LiBe⁶⁺ at a bond length of 1.5: bounding the electron's mean position along the axis from both sides by a moment bootstrap

An electron moves around two fixed nuclei on the z axis: A, of charge 4, at z = −0.75, and B, of charge 3, at z = 0.75. Its distances are a from A and b from B. E is the ground-state energy. In atomic units, without the constant Coulomb energy between A and B,
  H = −∇²/2 + V, with V = −4/a − 3/b.
Take it as known from a trial state that E ≤ −10.02254. The trial state's other means are not bounds, however. The task is to bound the electron's mean position along the axis in the exact state, without a basis set.

The configurations are |a − b| ≤ 1.5 ≤ a + b. Let c = (a² + b² − 2.25)/(2ab), the cosine of the angle between the directions to A and B. The lowest state is unique and has no nodes, so it is a function of a and b. With Δ = ∇²,
  |∇a|² = 1, |∇b|² = 1, ∇a·∇b = c, Δa = 2/a, Δb = 2/b.
The quantity to bound is the mean of O = a²/3 − b²/3. In the trial state, which comes from a large variational calculation, this mean is about −0.72 (computed).

Let ψ be the lowest state, ⟨X⟩ the mean of X with weight |ψ|², and g = ∇ ln ψ. For any function f, ⟨f(H − E)⟩ = 0, which after integrating by parts reads
  ⟨f|g|²/2 + f(V − E) − Δf/4⟩ = 0.
For any vector field Y, integrating by parts gives
  ⟨Y·g + div Y/2⟩ = 0,
where div(h∇v) = ∇h·∇v + hΔv. Here Y and ∇f must stay bounded near the charges, have no jumps, and grow at most like a power, so that no boundary term is left. The bootstrap keeps a few of these identities, forgets that they come from a wave function, and allows any probability distribution of the configuration and of g that satisfies them. The bound is the most extreme mean of any allowed distribution. An identity that this distribution already satisfies can't improve it alone. One that it violates may not either, if other distributions tie with it. To prove a bound, add the identities with multipliers, so that f and Y become sums. Completing the square in g gives
  ⟨f(V − E) − Δf/4 + div Y/2 − |Y|²/(2f)⟩ ≤ 0, provided that f ≥ 0.
As f ≥ 0, this stays true with E raised to −10.02254. Call the function in these brackets U. Then if O + U ≥ C everywhere, ⟨O⟩ ≥ C, and if O − U ≤ C everywhere, ⟨O⟩ ≤ C. “Proved” means that this was verified rigorously for all configurations by Bernstein subdivision. Proved bounds are rounded outwards. Limits are for ε → 0⁺, and a vanishing probability can still add to a mean that is large there. The distributions are rounded, so they meet even the kept identities only to within about 3% of their terms.

Each round scans a list of 27 simple identities (26 for the upper bound) for single additions, taking each f with its matching Y. It also looks for groups, by adding all the identities up to some degree and, if they gain, dropping the least useful in turn. It sets aside additions that gain too little, are numerically doubtful, or would bring more than 6 new identities or 14 in all. Of the rest it keeps the one with the largest estimate of ln(old gap/new gap)/(n + 1), even if another has a better bound. Here n is the number of identities added, and the gap is to the trial state's mean of O. Any other additions shown are picked afterwards, and only if their bounds are worse and don't nearly tie. The tests on the distributions also come afterwards, and play no part in the choice.

First the lower bound. Start with (1), (2) and (3):
  (1) f = 1: ⟨|g|²⟩/2 − 4⟨1/a⟩ − 3⟨1/b⟩ − E = 0.
  (2) Y = ∇a: ⟨∇a·g⟩ + ⟨1/a⟩ = 0.
  (3) Y = ∇b: ⟨∇b·g⟩ + ⟨1/b⟩ = 0.
No bound is found with these alone, so the search first adds (4), (5) and (6):
  (4) f = b: ⟨b|g|²⟩/2 − ⟨1/b⟩/2 − 3 − 4⟨b/a⟩ − E⟨b⟩ = 0.
  (5) Y = b∇a: ⟨b∇a·g⟩ + ⟨b/a⟩ + ⟨c⟩/2 = 0.
  (6) Y = b∇b: ⟨b∇b·g⟩ + 3/2 = 0.
With f = 0.005 + 0.4201b and Y = (1.7b − 0.002)∇a + (0.293 − 0.058b)∇b, ⟨O⟩ ≥ −0.779 is proved.
The allowed distribution with the smallest ⟨O⟩ is about this one (computed), which no wave function has:
  probability 0.969 at a = 0.236, b = 1.509 (on the side of A), with g = −4.01∇a − 0.32∇b
  probability 0.017 at a = 1.56, b = 0.06 (on the axis, on the side of B), with g = −3.31∇a − 9.58∇b
  probability 0.009 at a = 3, b = 4.5 (on the axis, on the side of A), with g = −4.03∇a − 0.017∇b
  probability 0.005 at a = 1.46, b = 0.04 (between A and B, on the side of B), with g = −3∇a − 13.3∇b
  probability 0.047ε at a = 1/ε, b = 1/ε + 1.5 (far away, on the axis, on the side of A), with g = −4.05∇a + 0.14∇b

Round 1. Some of the candidate identities, tested on this distribution with E = −10.02254:
  (7) Y = a∇b: ⟨a∇b·g⟩ + ⟨a/b⟩ + ⟨c⟩/2 = 0.
    Here the left side is −0.890 + 0.782 + 0.067 ≈ −0.041.
  (8) f = a²b: ⟨a²b|g|²⟩/2 − ⟨a²/b⟩/2 − 3⟨b⟩/2 − 3⟨a²⟩ − 4⟨ab⟩ − ⟨ac⟩ − E⟨a²b⟩ = 0.
    Here the left side tends to +∞.
  (9) Y = a²b∇a: ⟨a²b∇a·g⟩ + 2⟨ab⟩ + ⟨a²c⟩/2 = 0.
    Here the left side tends to −∞.
  (10) Y = a²b∇b: ⟨a²b∇b·g⟩ + 3⟨a²⟩/2 + ⟨abc⟩ = 0.
    Here the left side tends to −∞.
  (11) Y = a∇a: ⟨a∇a·g⟩ + 3/2 = 0.
    Here the left side is −1.49 + 1.50 ≈ 0.01.
  (12) f = b²: ⟨b²|g|²⟩/2 − 3/2 − 4⟨b²/a⟩ − 3⟨b⟩ − E⟨b²⟩ = 0.
    Here the left side tends to +∞.
  (13) Y = b²∇a: ⟨b²∇a·g⟩ + ⟨b²/a⟩ + ⟨bc⟩ = 0.
    Here the left side tends to −∞.
  (14) Y = b²∇b: ⟨b²∇b·g⟩ + 2⟨b⟩ = 0.
    Here the left side tends to −∞.
Adding identities to those kept so far would give (computed):
  (7): no gain (meaning under about 1% of what is left to gain)
  (8), (9) and (10): ⟨O⟩ ≥ −0.744
  (11): no gain
  (12), (13) and (14): ⟨O⟩ ≥ −0.768
Keep (8), (9) and (10). Leaving one of them out would give, for example (computed):
  (8) and (9) alone: no gain
  (8) and (10) alone: ⟨O⟩ ≥ −0.778
With f = 0.0048 + 0.3334b + 0.0014a²b and Y = (0.003 + 1.35b + 0.1a²b)∇a + (0.231 − 0.053b − 0.1a²b)∇b, ⟨O⟩ ≥ −0.746 is proved.

Round 2. Some of the candidate identities:
  (15) f = a²: ⟨a²|g|²⟩/2 − 3/2 − 3⟨a²/b⟩ − 4⟨a⟩ − E⟨a²⟩ = 0.
  (16) Y = a²∇a: ⟨a²∇a·g⟩ + 2⟨a⟩ = 0.
  (17) Y = a²∇b: ⟨a²∇b·g⟩ + ⟨a²/b⟩ + ⟨ac⟩ = 0.
Adding identities to those kept so far would give (computed):
  (13): ⟨O⟩ ≥ −0.7421
  (15), (16) and (17): ⟨O⟩ ≥ −0.7294
  (11): no gain
Keep (15), (16) and (17). Leaving one of them out would give, for example (computed):
  (15) and (17) alone: ⟨O⟩ ≥ −0.7407
  (15) and (16) alone: ⟨O⟩ ≥ −0.7396
With f = 0.28586 + 0.2713b − 0.085a² + 0.0405a²b and Y = (1.122 + 1.1b − 0.5a² + 0.32a²b)∇a + (0.214 − 0.053b + 0.26a² − 0.19a²b)∇b, ⟨O⟩ ≥ −0.7299 is proved.
The allowed distribution with the smallest ⟨O⟩ is about this one (computed), which no wave function has:
  probability 0.6143 at a = 0.245, b = 1.535 (on the side of A), with g = −4.01∇a − 0.19∇b
  probability 0.18 at a = 0.56, b = 1.06 (on the side of A), with g = −3.99∇a − 0.31∇b
  probability 0.088 at a = 0.84, b = 1.8 (on the side of A), with g = −4.12∇a − 0.079∇b
  probability 0.085 at a = 0.57, b = 2.07 (on the axis, on the side of A), with g = −4.07∇a − 0.072∇b
  probability 0.032 at a = 0.035, b = 1.465 (between A and B, on the side of A), with g = −4∇a − 0.2∇b
  probability 0.0007 at a = 2.1, b = 0.6 (on the axis, on the side of B), with g = −2.34∇a − 4.57∇b

Round 3. Some of the candidate identities, tested on this distribution with E = −10.02254:
  (13) as above.
    Here the left side is −9.59 + 9.21 + 0.30 ≈ −0.08.
  (11) as above.
    Here the left side is −1.51 + 1.50 ≈ −0.01.
  (18) f = a: ⟨a|g|²⟩/2 − ⟨1/a⟩/2 − 4 − 3⟨a/b⟩ − E⟨a⟩ = 0.
    Here the left side is 3.06 − 2.00 − 4.00 − 0.78 + 3.77 ≈ 0.05.
  (7) as above.
    Here the left side is −0.301 + 0.261 + 0.058 ≈ 0.018.
Adding identities to those kept so far would give (computed):
  (13): ⟨O⟩ ≥ −0.7273
  (11): no gain
  (7), (11) and (18): ⟨O⟩ ≥ −0.7275
  (7): ⟨O⟩ ≥ −0.7284
Keep (13). With f = 0.14756 + 0.2835b − 0.046a² + 0.0044a²b and Y = (0.499 + 1.3b − 0.18a² − 0.07b² + 0.07a²b)∇a + (0.204 − 0.054b + 0.06a² − 0.06a²b)∇b, ⟨O⟩ ≥ −0.7276 is proved.
One more round was tried, but did not end in a better proved bound.

Now the upper bound. Start with (1), (2) and (3).
No bound is found with these alone, so the search first adds (15), (16) and (17).
With f = 0.189 + 0.16a² and Y = (0.78 − 0.1a²)∇a + (0.075 + 0.7a²)∇b, ⟨O⟩ ≤ −0.47 is proved.
The allowed distribution with the largest ⟨O⟩ is about this one (computed), which no wave function has:
  probability 0.65 at a = 0.305, b = 1.373 (on the side of A), with g = −3.78∇a − 0.69∇b
  probability 0.21 at a = 0.158, b = 1.658 (on the axis, on the side of A), with g = −4.03∇a − 0.48∇b
  probability 0.14 at a = 1.58, b = 0.4 (on the side of B), with g = −0.9∇a − 3.1∇b
  probability 0.096ε at a = 1.5 + ε, b = ε (at B), with g = −1.01∇a − 3.01∇b

Round 1. Some of the candidate identities, tested on this distribution with E = −10.02254:
  (19) Y = ab∇a: ⟨ab∇a·g⟩ + 3⟨b⟩/2 + ⟨ac⟩/2 = 0.
    Here the left side is −1.38 + 1.94 + 0.02 ≈ 0.58.
  (18) as above.
    Here the left side is 2.98 − 1.77 − 4.00 − 2.58 + 4.54 ≈ −0.83.
  (11) as above.
    Here the left side is −1.27 + 1.50 ≈ 0.23.
  (7) as above.
    Here the left side is −0.793 + 0.861 + 0.022 ≈ 0.090.
  (5) as above.
    Here the left side is −4.85 + 5.17 + 0.02 ≈ 0.34.
Adding identities to those kept so far would give (computed):
  (19): ⟨O⟩ ≤ −0.538
  (7), (11) and (18): ⟨O⟩ ≤ −0.520
  (5): ⟨O⟩ ≤ −0.506
Keep (19). With f = 0.2345 + 0.171a² and Y = (0.94 − 0.2a² + 0.15ab)∇a + (0.09 + 0.8a²)∇b, ⟨O⟩ ≤ −0.532 is proved.
One more round was tried, but did not end in a better proved bound.

Together, −0.7276 ≤ ⟨O⟩ ≤ −0.532.